How few T2′ squares a good lower bound needs

Example 1: sulfur dioxide, in 6-31G

Sulfur dioxide (O₂S, SMILES O=S=O, with its heavy atoms numbered from the left). Its nuclei are fixed at these points, in Å:
O1 0 −1.219 0.378
S 0 0 −0.378
O3 0 1.219 0.378
We keep 18 electrons in 24 localized RHF/6-31G orbitals, and freeze 14 core electrons. Filled in Hartree–Fock: 1 = sp(O1), 2 = p(O1), 3 = σ(O1–S), 4 = πx(O1–S), 5 = sp(S), 6 = σ(S–O3), 7 = πx(S–O3), 8 = sp(O3), 9 = p(O3). Empty: 10 = σ*(O1–S), 11 = πx*(O1–S–O3), 12 = σ*(S–O3). Outer (empty, and beyond the valence shells): 13–16 = s, px, py, pz on O1; 17–20 = s, px, py, pz on S; 21–24 = s, px, py, pz on O3.

H is the Hamiltonian in these orbitals, defined by its integrals rounded to doubles, and E₀ is its lowest singlet energy, in this finite basis and not the continuum. Energies are in millihartree, measured from the Hartree–Fock energy, rounded to −546.90643 hartree. Hartree–Fock means the solution that our iterations reach, which need not be the lowest. Bounds are proved, rounding errors included, and other numbers are only computed. The bounds are rounded outwards, and the windows between them come from the printed numbers, as do percentages. A solve can stop short of its optimum, usually by under 0.1 millihartree, so two solves of the same program can differ slightly.

A lower bound L comes from a semidefinite program that writes H − L as a sum of squares, plus terms that vanish at this electron number and spin. The P, Q and G conditions supply the squares O†O in which O is a sum of terms a_p a_q (P), of terms a†_p a†_q (Q), or of terms a†_p a_q and a constant (G). The T2′ condition supplies (C + u)†(C + u) + (C + v)(C + v)†, whose three-body parts cancel. Here C is a sum of cubic terms a†_p a_q a_r, and u and v are sums of single annihilators. We use the doublet part of T2′, in which C has spin ½ and is a sum of terms E_pq a_r, where E_pq = a†_p↑ a_q↑ + a†_p↓ a_q↓. The dual program minimizes the energy over one- and two-electron density matrices that give the vanishing terms a zero mean and no allowed square a negative one. No real state need have these relaxed density matrices. A square's mean is a quadratic form in its coefficients, so each condition says that this form's matrix has no negative eigenvalue. To write it, we normal-order the terms with respect to Hartree–Fock, and count distinct products of spin-orbital operators as orthonormal.

An upper bound comes from a trial state, for which we try two or more choices of orbitals and starting point, suggested by a rough solve with T2′, and keep the most promising. Apart from the bound, we compute the state's second-order perturbation correction, from a random sample of its terms if there are too many to sum.

A selected-CI trial state of about 2 million determinants in natural orbitals gives E₀ ≤ −356.5, and second-order perturbation theory would lower its energy by 2.9. P, Q and G give E₀ ≥ −447.4, so the window between the bounds is 90.9 wide.

With T2′ in full, E₀ ≥ −362.8, a window of 6.3. The certificate isn't unique, since a conserved quantity such as N̂ times an annihilator can be moved between C and u and v. We move all of those out of C, which makes its coefficients traceless. We count a doublet of squares as one, and call the sum of its squared coefficients its weight. The certificate then has 24 orthogonal T2′ squares that weigh over 1 millihartree, and their weights are 3900, 3700, 2600, 2500, 2400, 2400, 2300, 2300, 1500, 1500, 1400, 1200, 1200, 1100, 920, 800, 780, 760, 630, 620, 440, 260, 230 and 98. That count can be set by how many squares our solver starts with (one for each orbital and four more), and need not be what the optimum requires.

A solver that stores the squares themselves pays for each one, so we now limit their number, and leave P, Q and G unlimited. The problem is no longer convex, so these bounds are proved but may not be the best at each rank. Each new square starts from a lowest eigenvector of the whole T2′ matrix at the present relaxed density matrices, and then all the squares are optimized again. We try the ranks 1 to 6, 8, 10 and 13, and stop early if we have 98.5% of the gain of T2′ in full. Eigenvalues are in thousandths. We rotate the squares among themselves so that their u and v are concentrated on few orbitals, and show their largest coefficients, in √hartree, for annihilators of spin up and with the doublet's whole weight. We show them up to rank 6, and at the last rank. E(p,q) is E_pq.

Rank 1. The lowest eigenvalues beforehand are −33.9, −33.2, −32.4, −31.3 and −29.1.
Square 1 weighs 3400 and is led by sp(S): v = 0.71 a5 + 0.22 a3 + …, u = −0.40 a10 + 0.39 a12 − 0.24 a20 + …, C = 0.25 E(1,1) a1 + 0.25 E(8,8) a8 + 0.13 E(6,8) a8 + …
This gives E₀ ≥ −427.3, a window of 70.8, and gains 20.1.

Rank 2. The lowest eigenvalues beforehand are −27.2, −26.5, −26.2, −23.0 and −19.5.
Square 1 weighs 3000 and is led by sp(S): v = 0.72 a5 + 0.26 a6 + …, u = −0.52 a10 + 0.32 a12 − 0.27 a20 + …, C = 0.20 E(1,1) a1 + 0.13 E(8,8) a8 − 0.11 E(5,5) a5 + …
Square 2 weighs 2700 and is led by σ*(S–O3): v = −0.42 a7 − 0.41 a4 + …, u = 0.55 a12 + 0.36 a10 − 0.34 a19 + …, C = 0.19 E(8,8) a8 − 0.12 E(1,1) a1 − 0.10 E(1,2) a1 + …
This gives E₀ ≥ −412.4, a window of 55.9, and gains 14.9.

Rank 3. The lowest eigenvalues beforehand are −21.4, −21.1, −15.0, −14.2 and −13.2.
Square 1 weighs 5800: v = 0.16 a4 − 0.12 a7 − 0.04 a6 + …, u = −0.06 a13 − 0.05 a21 + …, C = −0.19 E(7,8) a22 + 0.18 E(13,14) a14 − 0.18 E(4,1) a14 + …
Square 2 weighs 2600 and is led by sp(S): v = 0.77 a5 + 0.35 a6 + 0.35 a3 + …, u = −0.53 a10 + 0.31 a12 + …, C = −0.10 E(5,5) a5 + 0.09 E(8,8) a19 − 0.09 E(1,1) a19 + …
Square 3 weighs 2500 and is led by σ*(S–O3): v = −0.43 a7 − 0.41 a4 + …, u = 0.56 a12 + 0.36 a10 − 0.36 a19 + …, C = 0.10 E(6,12) a6 − 0.10 E(8,8) a6 + 0.09 E(3,10) a3 + …
This gives E₀ ≥ −401.9, a window of 45.4, and gains 10.5.

Rank 4. The lowest eigenvalues beforehand are −12.3, −12.1, −11.0, −10.7 and −10.1.
Square 1 weighs 5600: v = 0.20 a4 − 0.15 a7 + …, u = −0.07 a21 − 0.05 a13 − 0.04 a17 + …, C = −0.19 E(7,8) a22 + 0.19 E(1,4) a1 − 0.19 E(7,6) a22 + …
Square 2 weighs 3200 and is led by σ(O1–S): v = 1.02 a3 + 0.43 a5 + …, u = −0.96 a13 − 0.55 a15 + 0.25 a10 + …, C = −0.05 E(13,10) a13 − 0.05 E(3,10) a10 + 0.04 E(15,1) a15 + …
Square 3 weighs 2500 and is led by sp(S): v = 0.63 a5 + 0.38 a6 + …, u = −0.61 a10 − 0.30 a13 − 0.27 a20 + …, C = 0.10 E(1,1) a1 − 0.09 E(1,1) a19 − 0.09 E(5,5) a5 + …
Square 4 weighs 2400 and is led by σ*(S–O3): v = −0.43 a4 − 0.41 a7 + …, u = 0.64 a12 − 0.31 a19 − 0.20 a21 + …, C = −0.10 E(8,8) a6 + 0.08 E(6,12) a6 − 0.08 E(5,5) a11 + …
This gives E₀ ≥ −394.6, a window of 38.1, and gains 7.3.

Rank 5. The lowest eigenvalues beforehand are −10.7, −10.0, −9.4, −8.9 and −8.3.
Square 1 weighs 5100: v = 0.23 a4 − 0.18 a7 − 0.05 a6 − 0.05 a3 + …, C = 0.19 E(1,4) a1 − 0.18 E(7,8) a22 − 0.16 E(4,1) a14 + …
Square 2 weighs 3400 and is led by outer s(O1): v = −0.94 a3 − 0.55 a5 + …, u = 1.11 a13 + 0.60 a15 − 0.37 a14 + …, C = 0.05 E(16,2) a13 − 0.05 E(15,1) a15 + 0.04 E(3,10) a10 + …
Square 3 weighs 3400 and is led by outer s(O3): v = −1.03 a6 − 0.29 a5 − 0.27 a8 + …, u = 1.15 a21 − 0.63 a23 + …, C = −0.06 E(23,8) a23 + 0.05 E(21,9) a24 + 0.05 E(6,12) a12 + …
Square 4 weighs 2400 and is led by σ*(O1–S): v = 0.48 a3 − 0.46 a5 + 0.29 a1 + …, u = 0.65 a10 − 0.26 a19 + …, C = −0.12 E(1,1) a1 + 0.09 E(1,1) a19 − 0.09 E(8,8) a19 + …
Square 5 weighs 2300 and is led by σ*(S–O3): v = −0.40 a7 − 0.38 a4 − 0.28 a6 + …, u = 0.66 a12 − 0.31 a19 + …, C = −0.07 E(5,5) a11 + 0.07 E(8,8) a19 − 0.07 E(1,1) a19 + …
This gives E₀ ≥ −388.0, a window of 31.5, and gains 6.6.

Rank 6. The lowest eigenvalues beforehand are −9.1, −8.6, −8.1, −7.7 and −6.5.
Square 1 weighs 4500 and is led by outer s(O1): v = 1.15 a3 + 0.56 a1 + …, u = 1.41 a13 + 0.62 a15 + …, C = −0.07 E(15,15) a1 − 0.07 E(13,2) a16 − 0.07 E(2,2) a10 + …
Square 2 weighs 4300: v = 0.37 a7 − 0.22 a4 + …, C = −0.24 E(8,8) a11 + 0.22 E(1,1) a11 − 0.17 E(21,21) a11 + …
Square 3 weighs 3700 and is led by outer s(O3): v = −1.10 a6 − 0.58 a8 + …, u = 1.12 a21 − 0.73 a23 + …, C = 0.07 E(21,9) a24 + 0.06 E(24,21) a9 + 0.06 E(21,8) a21 + …
Square 4 weighs 2800 and is led by outer px(O1): v = 0.79 a5 + …, u = 1.24 a14 + …, C = −0.06 E(5,5) a5 − 0.05 E(1,1) a11 − 0.05 E(14,14) a11 + …
Square 5 weighs 2300 and is led by σ*(S–O3): v = 0.44 a8 − 0.29 a7 − 0.23 a4 + …, u = 0.71 a12 − 0.27 a19 + …, C = 0.10 E(22,7) a22 + 0.09 E(8,8) a8 + 0.09 E(22,8) a23 + …
Square 6 weighs 2300 and is led by σ*(O1–S): v = −0.45 a4 − 0.30 a8 − 0.29 a7 + …, u = 0.71 a10 − 0.29 a19 + …, C = −0.16 E(1,1) a1 + 0.08 E(1,1) a11 − 0.08 E(13,16) a1 + …
This gives E₀ ≥ −382.3, a window of 25.8, and gains 5.7.

Rank 8. The lowest eigenvalues beforehand are −8.3, −6.6, −6.3, −6.1 and −5.6.
This gives E₀ ≥ −374.7, a window of 18.2, and gains 7.6.

Rank 10. The lowest eigenvalues beforehand are −5.5, −4.3, −3.8, −3.8 and −3.2.
This gives E₀ ≥ −370.1, a window of 13.6, and gains 4.6.

Rank 13. The lowest eigenvalues beforehand are −3.1, −2.7, −2.5, −2.4 and −2.1.
Square 1 weighs 4800 and is led by outer s(O1): v = 0.90 a3 + 0.86 a1 + …, u = 1.69 a13 + …, C = −0.08 E(1,1) a1 − 0.08 E(15,15) a1 − 0.06 E(13,13) a1 + …
Square 2 weighs 3800 and is led by outer s(O3): v = 0.69 a8 + 0.41 a5 + …, u = 1.65 a21 + …, C = −0.09 E(8,8) a8 − 0.08 E(23,23) a8 − 0.07 E(21,23) a8 + …
Square 3 weighs 3100 and is led by outer px(O3): v = −0.86 a6 − 0.31 a8 + …, u = 1.40 a22 + …, C = −0.05 E(8,8) a7 − 0.05 E(22,22) a7 + 0.05 E(22,7) a7 + …
Square 4 weighs 3100 and is led by outer py(O1): v = 0.76 a3 + …, u = 1.41 a15 + …, C = 0.07 E(1,1) a1 − 0.07 E(13,15) a1 + 0.07 E(15,15) a1 + …
Square 5 weighs 2900 and is led by outer pz(O3): v = −0.64 a6 − 0.32 a5 + …, u = 1.45 a24 + …, C = −0.06 E(9,9) a9 + 0.05 E(24,9) a9 − 0.05 E(8,8) a9 + …
Square 6 weighs 2800 and is led by outer py(O3): v = −0.54 a5 + 0.37 a8 + …, u = 1.40 a23 + …, C = −0.07 E(8,8) a8 − 0.05 E(21,23) a8 − 0.05 E(23,23) a8 + …
Square 7 weighs 2700 and is led by outer pz(O1): v = 0.47 a2 + …, u = 1.42 a16 + …, C = −0.09 E(16,16) a2 − 0.08 E(1,1) a2 − 0.07 E(2,2) a2 + …
Square 8 weighs 2300 and is led by outer px(O1): u = 1.43 a14 + …, C = −0.07 E(14,14) a4 − 0.06 E(1,1) a4 − 0.05 E(4,4) a11 + …
Square 9 weighs 1600 and is led by outer px(S): v = 0.46 a4 + 0.46 a7 + 0.28 a6 + 0.19 a8 + …, u = 0.82 a18 + …, C = 0.10 E(5,5) a11 + 0.08 E(5,11) a5 + 0.06 E(18,18) a11 + …
Square 10 weighs 1400 and is led by πx(S–O3): v = 0.39 a7 − 0.33 a4 + 0.11 a6 + …, u = 0.13 a19 + …, C = −0.19 E(8,8) a11 + 0.18 E(1,1) a11 − 0.13 E(22,22) a11 + …
Square 11 weighs 1400 and is led by σ*(S–O3): v = −0.30 a5 + 0.22 a8 + …, u = 0.74 a12 − 0.41 a19 − 0.23 a20 + …, C = 0.09 E(8,8) a8 + 0.08 E(6,6) a12 − 0.06 E(1,1) a2 + …
Square 12 weighs 1400 and is led by outer s(S): v = 0.45 a9 + 0.23 a8 + …, u = 0.56 a17 − 0.46 a19 + 0.31 a20 + …, C = −0.06 E(24,24) a9 − 0.06 E(8,8) a9 − 0.06 E(8,9) a8 + …
Square 13 weighs 1300 and is led by σ*(O1–S): v = −0.24 a1 + …, u = 0.76 a10 − 0.29 a19 + 0.21 a20 + …, C = 0.08 E(8,8) a9 − 0.08 E(1,1) a1 + 0.07 E(9,9) a9 + …
This gives E₀ ≥ −365.6, a window of 9.1, and gains 4.5.

Of the 84.6 that T2′ can gain, rank 1 gets 24%, rank 5 gets 70% and rank 10 gets 91%.

Example 2: the nitronium ion, in 6-31G

The definitions and methods carry over from above, with every symbol now referring to this example.

The nitronium ion (NO₂⁺, SMILES O=[N+]=O, with its heavy atoms numbered from the left). Its nuclei are fixed at these points, in Å:
O1 0 0 1.091
N 0 0 0
O3 0 0 −1.091
We keep 16 electrons in 24 localized RHF/6-31G orbitals, and freeze 6 core electrons. Filled in Hartree–Fock: 1 = sp(O1), 2 = σ(O1–N), 3 = πx(O1–N), 4 = πy(O1–N), 5 = σ(N–O3), 6 = πx(N–O3), 7 = πy(N–O3), 8 = sp(O3). Empty: 9 = σ*(O1–N), 10 = πx*(O1–N–O3), 11 = πy*(O1–N–O3), 12 = σ*(N–O3). Outer (empty, and beyond the valence shells): 13–16 = s, px, py, pz on O1; 17–20 = s, px, py, pz on N; 21–24 = s, px, py, pz on O3.

Energies are in millihartree, measured from the Hartree–Fock energy, rounded to −203.50834 hartree.

A selected-CI trial state of about 2 million determinants in localized orbitals gives E₀ ≤ −412.5, and second-order perturbation theory would lower its energy by 1.3. P, Q and G give E₀ ≥ −506.4, so the window between the bounds is 93.9 wide.

With T2′ in full, E₀ ≥ −417.4, a window of 4.9. The certificate then has 27 orthogonal T2′ squares that weigh over 1 millihartree, and their weights are 4700, 4000, 3100, 2700, 2500, 2500, 2400, 2400, 2400, 2300, 2200, 2200, 1900, 1500, 1300, 1000, 840, 750, 750, 670, 540, 540, 400, 400, 18, 9.2 and 2.3.

Rank 1. The lowest eigenvalues beforehand are −34.3, −34.3, −31.6, −31.6 and −29.3.
Square 1 weighs 3600: v = −0.34 a3 − 0.34 a6 + …, u = 0.46 a11 − 0.10 a10 + …, C = 0.17 E(8,7) a8 + 0.17 E(1,4) a1 + 0.16 E(23,8) a21 + …
This gives E₀ ≥ −488.5, a window of 76.0, and gains 17.9.

Rank 2. The lowest eigenvalues beforehand are −24.6, −21.4, −19.6, −19.1 and −18.0.
Square 1 weighs 6000: v = −0.13 a3 + …, u = 0.34 a11 + 0.11 a9 + …, C = 0.45 E(1,1) a1 + 0.39 E(2,1) a1 − 0.31 E(8,8) a8 + …
Square 2 weighs 4700 and is led by σ(N–O3): v = 1.14 a5 + …, u = −0.42 a10 − 0.31 a12 + …, C = 0.22 E(21,8) a24 − 0.20 E(13,1) a16 + 0.13 E(12,5) a17 + …
This gives E₀ ≥ −468.8, a window of 56.3, and gains 19.7.

Rank 3. The lowest eigenvalues beforehand are −17.5, −16.9, −16.2, −14.7 and −13.9.
Square 1 weighs 7500: v = 0.05 a7 + …, u = 0.13 a9 + 0.09 a11 + 0.06 a10 + 0.06 a16 + …, C = −0.51 E(8,8) a8 + 0.41 E(1,1) a1 + 0.35 E(2,1) a1 + …
Square 2 weighs 4200: v = 0.55 a2 + 0.25 a6 + 0.23 a3 + …, u = 0.36 a10 − 0.35 a9 + …, C = 0.17 E(13,1) a16 − 0.17 E(21,8) a24 − 0.16 E(9,2) a16 + …
Square 3 weighs 3900 and is led by σ(N–O3): v = 1.30 a5 + …, u = −1.04 a12 − 0.51 a9 + …, C = −0.14 E(8,8) a8 + 0.09 E(12,5) a17 + 0.07 E(24,21) a8 + …
This gives E₀ ≥ −455.2, a window of 42.7, and gains 13.6.

Rank 4. The lowest eigenvalues beforehand are −14.3, −13.4, −11.8, −11.3 and −11.0.
Square 1 weighs 6600: v = 0.09 a7 − 0.06 a4 + …, u = 0.21 a11 + …, C = −0.50 E(8,8) a8 + 0.47 E(1,1) a1 + 0.32 E(21,24) a8 + …
Square 2 weighs 4000 and is led by σ(O1–N): v = 1.29 a2 + …, u = −1.08 a9 − 0.45 a12 + …, C = 0.12 E(16,1) a13 − 0.09 E(9,2) a16 + 0.08 E(9,2) a13 + …
Square 3 weighs 3800: v = −0.37 a4 − 0.34 a7 + 0.28 a3 + 0.26 a6 + …, u = 0.49 a10 + …, C = −0.16 E(21,8) a24 + 0.14 E(15,4) a16 − 0.14 E(12,5) a24 + …
Square 4 weighs 3600 and is led by σ(N–O3): v = 1.31 a5 + …, u = −0.98 a12 + …, C = −0.12 E(8,8) a8 + 0.09 E(12,5) a17 + 0.09 E(24,21) a8 + …
This gives E₀ ≥ −445.3, a window of 32.8, and gains 9.9.

Rank 5. The lowest eigenvalues beforehand are −11.7, −10.1, −8.0, −7.5 and −7.3.
Square 1 weighs 6300: v = −0.10 a4 + 0.06 a7 − 0.06 a3 + 0.05 a8 + …, u = 0.15 a11 + …, C = −0.52 E(8,8) a8 + 0.45 E(1,1) a1 + 0.33 E(21,24) a8 + …
Square 2 weighs 4100 and is led by σ(O1–N): v = 1.31 a2 + 0.26 a1 + …, u = −1.11 a9 − 0.48 a12 + …, C = 0.12 E(16,1) a13 − 0.07 E(2,2) a9 − 0.07 E(1,1) a9 + …
Square 3 weighs 3600 and is led by σ(N–O3): v = 1.32 a5 + …, u = −0.98 a12 + …, C = −0.10 E(8,8) a8 + 0.09 E(24,21) a8 + 0.08 E(12,5) a17 + …
Square 4 weighs 3500: v = 0.47 a7 + 0.46 a4 + …, u = −0.45 a10 + 0.27 a11 + …, C = −0.14 E(15,4) a16 + 0.13 E(21,8) a24 − 0.13 E(22,8) a21 + …
Square 5 weighs 2400: v = 0.49 a6 + 0.47 a3 + …, u = 0.42 a11 + 0.29 a10 − 0.11 a23 + …, C = 0.10 E(15,4) a15 + 0.10 E(15,1) a13 − 0.10 E(21,8) a24 + …
This gives E₀ ≥ −439.5, a window of 27.0, and gains 5.8.

Rank 6. The lowest eigenvalues beforehand are −6.1, −5.9, −5.7, −5.3 and −4.8.
Square 1 weighs 6000: v = −0.18 a4 − 0.10 a3 + 0.07 a7 + …, u = 0.19 a11 − 0.09 a10 + …, C = −0.51 E(8,8) a8 + 0.30 E(21,8) a24 + 0.30 E(21,24) a8 + …
Square 2 weighs 4000 and is led by σ(O1–N): v = 1.34 a2 + …, u = −0.85 a13 + 0.63 a15 − 0.43 a9 − 0.42 a12 + …, C = 0.09 E(1,1) a1 − 0.07 E(1,1) a9 − 0.06 E(2,9) a9 + …
Square 3 weighs 3900 and is led by σ(N–O3): v = 1.34 a5 + …, u = −0.98 a12 + 0.35 a13 − 0.29 a15 − 0.27 a24 + …, C = 0.09 E(24,21) a8 − 0.08 E(8,8) a8 + 0.07 E(12,5) a17 + …
Square 4 weighs 3100: v = −0.46 a4 − 0.45 a7 − 0.33 a1 + …, u = 0.49 a10 + …, C = 0.18 E(13,1) a16 + 0.16 E(22,8) a21 + 0.12 E(22,6) a22 + …
Square 5 weighs 3100 and is led by σ*(O1–N): v = −0.70 a1 + 0.27 a4 + …, u = 1.04 a9 + 0.32 a16 + 0.28 a15 + …, C = 0.12 E(13,16) a1 − 0.11 E(14,3) a13 − 0.10 E(15,4) a13 + …
Square 6 weighs 2400 and is led by πx(N–O3): v = 0.53 a6 + 0.52 a3 + …, u = 0.44 a11 − 0.13 a23 + …, C = 0.13 E(23,8) a21 + 0.10 E(23,7) a23 − 0.09 E(19,4) a19 + …
This gives E₀ ≥ −435.3, a window of 22.8, and gains 4.2.

Rank 8. The lowest eigenvalues beforehand are −6.0, −5.0, −4.9, −4.3 and −3.7.
This gives E₀ ≥ −426.4, a window of 13.9, and gains 8.9.

Rank 10. The lowest eigenvalues beforehand are −2.9, −2.8, −2.2, −2.0 and −1.6.
This gives E₀ ≥ −424.0, a window of 11.5, and gains 2.4.

Rank 13. The lowest eigenvalues beforehand are −2.5, −2.4, −1.5, −1.2 and −1.2.
Square 1 weighs 4400 and is led by σ(O1–N): v = 1.45 a2 + 0.41 a1 + …, u = 1.25 a15 + …, C = −0.06 E(2,9) a9 − 0.06 E(4,11) a9 − 0.06 E(3,10) a9 + …
Square 2 weighs 4300 and is led by outer s(O1): v = 0.80 a1 + 0.70 a5 + …, u = 1.59 a13 + …, C = −0.14 E(1,1) a1 − 0.12 E(16,16) a1 − 0.11 E(13,16) a1 + …
Square 3 weighs 3900 and is led by σ(N–O3): v = 1.28 a5 − 0.34 a1 + …, u = −1.19 a16 + 0.31 a17 + 0.26 a13 + …, C = 0.06 E(1,1) a1 − 0.06 E(5,12) a12 + 0.05 E(13,16) a1 + …
Square 4 weighs 3700 and is led by outer s(O3): v = 0.81 a8 + …, u = 1.54 a21 + …, C = −0.12 E(24,24) a8 − 0.11 E(8,8) a8 + 0.09 E(21,24) a8 + …
Square 5 weighs 2700 and is led by outer py(N): v = 0.73 a4 + 0.65 a7 + …, u = 1.11 a19 + …, C = 0.07 E(19,19) a11 − 0.07 E(1,1) a11 − 0.07 E(4,11) a11 + …
Square 6 weighs 2600 and is led by outer px(N): v = 0.68 a6 + 0.67 a3 + …, u = 1.13 a18 + …, C = 0.08 E(18,18) a10 + 0.07 E(10,10) a10 + 0.06 E(1,1) a6 + …
Square 7 weighs 2500 and is led by outer py(O3): v = −0.36 a8 + 0.34 a7 + …, u = 1.35 a23 + …, C = 0.08 E(20,21) a21 − 0.07 E(20,21) a23 + 0.07 E(21,21) a21 + …
Square 8 weighs 2300 and is led by outer px(O1): v = 0.34 a3 + …, u = 1.37 a14 + …, C = −0.06 E(14,14) a3 − 0.06 E(1,1) a3 − 0.05 E(14,14) a10 + …
Square 9 weighs 2300 and is led by outer px(O3): v = 0.33 a6 + …, u = 1.37 a22 + …, C = −0.06 E(22,22) a6 − 0.06 E(8,8) a6 − 0.05 E(22,22) a10 + …
Square 10 weighs 2300 and is led by σ*(O1–N): v = −0.41 a1 + …, u = 1.05 a9 + 0.48 a17 + 0.34 a16 + 0.34 a12 + …, C = 0.08 E(2,2) a9 − 0.07 E(20,13) a13 + 0.06 E(9,9) a9 + …
Square 11 weighs 2200: v = 0.46 a7 − 0.45 a4 + 0.18 a8 + 0.13 a2 + …, u = −0.20 a15 + …, C = 0.19 E(12,5) a24 − 0.14 E(8,8) a11 + 0.14 E(21,8) a24 + …
Square 12 weighs 2200 and is led by outer pz(O3): v = −0.41 a3 + 0.40 a6 − 0.24 a8 + …, u = 1.00 a24 − 0.25 a20 + …, C = 0.10 E(1,1) a10 − 0.10 E(8,8) a10 − 0.08 E(21,21) a10 + …
Square 13 weighs 2200 and is led by σ*(N–O3): v = 0.41 a8 − 0.31 a2 + …, u = 0.96 a12 − 0.48 a17 + 0.37 a15 + …, C = 0.08 E(5,5) a12 − 0.05 E(7,5) a11 − 0.05 E(20,21) a21 + …
This gives E₀ ≥ −420.2, a window of 7.7, and gains 3.8.

Of the 89.0 that T2′ can gain, rank 1 gets 20%, rank 5 gets 75% and rank 10 gets 93%.